The 0–0 Franck–Condon factor for ¹²¹Sb¹H → ¹²¹Sb¹H⁺

In the photoionization of ¹²¹Sb¹H, each electronic state has a vibrational Hamiltonian H = −B d²/dρ² + V on ρ = r/rₑ > 0, where r is the bond length and z = 1 − 1/ρ. In cm⁻¹, for the reduced mass 0.99949 u, without rotation or electron spin:

¹²¹Sb¹H (³Σ⁻): rₑ = 1.724 Å, B = 5.675, V = 164200z² − 77000z³ − 204000z⁴ − 194000z⁵ + 1100000z⁶, fitted to CCSD(T)/def2-TZVPP energies from 1.38 to 2.42 Å.
¹²¹Sb¹H⁺ (²Π): rₑ = 1.715 Å, B = 5.734, V = 174700z² − 73000z³ − 234000z⁴ − 250000z⁵ + 1200000z⁶, fitted to CCSD(T)/def2-TZVPP energies from 1.37 to 2.43 Å.

Outside those ranges each V is only made to keep a single well. These rounded numbers define the problem. Use energy bounds to enclose q, the squared overlap in r of the two exact ground states. All claims are about this model, not about experiment.

Bounds, including any figure marked "at least", are rounded outwards (lower ones down, upper ones up), with Eckart's ε − L and α rounded up, and β − L down. Percentages, ratios and ⟨V⟩ (as ε less the kinetic energy) come from the printed numbers, but ε − L for several functions does not.

If a trial state has energy ε, and L ≤ E₀ and ε < β ≤ E₁, then Eckart's inequality limits its angle α from the ground state: sin²α ≤ (ε − L)/(β − L), in radians. A better L is Temple's, ε − σ²/(β − ε), where σ² is the energy variance. Kratzer's potential D(z − η)² supplies a first L, and β, through its levels D(1 − η)²(1 − g/n²), with g = D/B and n = v + ½ + √(g + ¼).

For ¹²¹Sb¹H, V ≥ 115500z² (g = 20352) gives L = 806, and V ≥ 116000(z − 0.001)² − 1 gives β = 2391. The state ρ^168.96 exp(−167.6ρ) has kinetic energy 5.675·167.6²/336.92 = 473.137 and ⟨V⟩ ≈ 482.416, so ε ≤ 955.553. Then sin²α ≤ 150/1585, and α ≤ 0.313. Its energy variance is 1021, so Temple's bound is L = 954.841, which gives sin²α ≤ 0.712/1436 and α ≤ 0.0223. On a grid, uncertified, α = 0.0059.

For ¹²¹Sb¹H⁺, V ≥ 120890z² (g = 21083) gives L = 829, and V ≥ 120000z² gives β = 2451. The state ρ^173.32 exp(−172ρ) has kinetic energy 5.734·172²/345.64 = 490.784 and ⟨V⟩ ≈ 500.093, so ε ≤ 990.877. Then sin²α ≤ 162/1622, and α ≤ 0.322. Its energy variance is 879.0, so Temple's bound is L = 990.274, which gives sin²α ≤ 0.603/1460 and α ≤ 0.0204. On a grid, uncertified, α = 0.0053.

In r the trial states decay as exp(−97.21578r) and exp(−100.29155r), and peak at 1.7380 and 1.7282 Å. With I(n, k) = Γ(n)/kⁿ their overlap is

I(343.28, 197.50733)/√(I(338.92, 194.43156)·I(347.64, 200.5831)) ≈ 0.99854 ≈ cos 0.05396.

Angles between states obey the triangle inequality, so with Temple's bounds the exact states are 0.05396 ± 0.0427 apart, and 0.9906 ≤ q ≤ 0.9999. The table's later rows mix in neighbouring powers of ρ, equally on both sides, and θ is the angle between the two trial states.

functions | L from | ε − L of ¹²¹Sb¹H | α of ¹²¹Sb¹H | ε − L of ¹²¹Sb¹H⁺ | α of ¹²¹Sb¹H⁺ | θ | q | width/0.997142 | time
1 | Kratzer | 150 | 0.313 | 162 | 0.322 | 0.0540 | [0.59, 1.00] | 41% | –
1 | Temple | 0.712 | 0.0223 | 0.603 | 0.0204 | 0.05396 | [0.9906, 0.9999] | 0.93% | 5 ms
3 | Temple | 0.704 | 0.0222 | 0.598 | 0.0203 | 0.05378 | [0.9907, 0.9999] | 0.92% | 9 ms
5 | Temple | 0.00199 | 0.00118 | 0.00268 | 0.00136 | 0.053547 | [0.99685, 0.99741] | 0.056% | 10 ms
7 | Temple | 0.000169 | 0.000344 | 0.000165 | 0.000337 | 0.0535460 | [0.99706, 0.99721] | 0.015% | 20 ms
9 | Temple | 1.10×10⁻⁶ | 2.77×10⁻⁵ | 8.67×10⁻⁷ | 2.44×10⁻⁵ | 0.05354593 | [0.997130, 0.997142] | 0.0012% | 30 ms

Three functions gain almost nothing over one. From 1 to 9 functions the sum of Temple's two gaps shrinks 670000-fold, but that of the angles, which go as their square roots, only 820-fold. In the last row ¹²¹Sb¹H contributes 53% of the total. Harmonic states exp(−a(r − rₑ)²/2), with a₁ = 57.2307 and a₂ = 59.3457 Å⁻² and centres 0.009 Å apart, would give q = [2√(a₁a₂)/(a₁ + a₂)]·exp(−0.009²a₁a₂/(a₁ + a₂)) ≈ 0.997479, too high by at least 0.00033. Since q > ½, no other level of ¹²¹Sb¹H⁺ can take a larger share than v = 0. The nine functions put the zero-point energies in [955.36874, 955.36875] and [990.72201, 990.72203], so it changes by an amount in [35.35326, 35.35329] cm⁻¹.

Gaps and ratios use the printed bounds unless stated. Intermediate decimals and uncertified values are each rounded from full precision.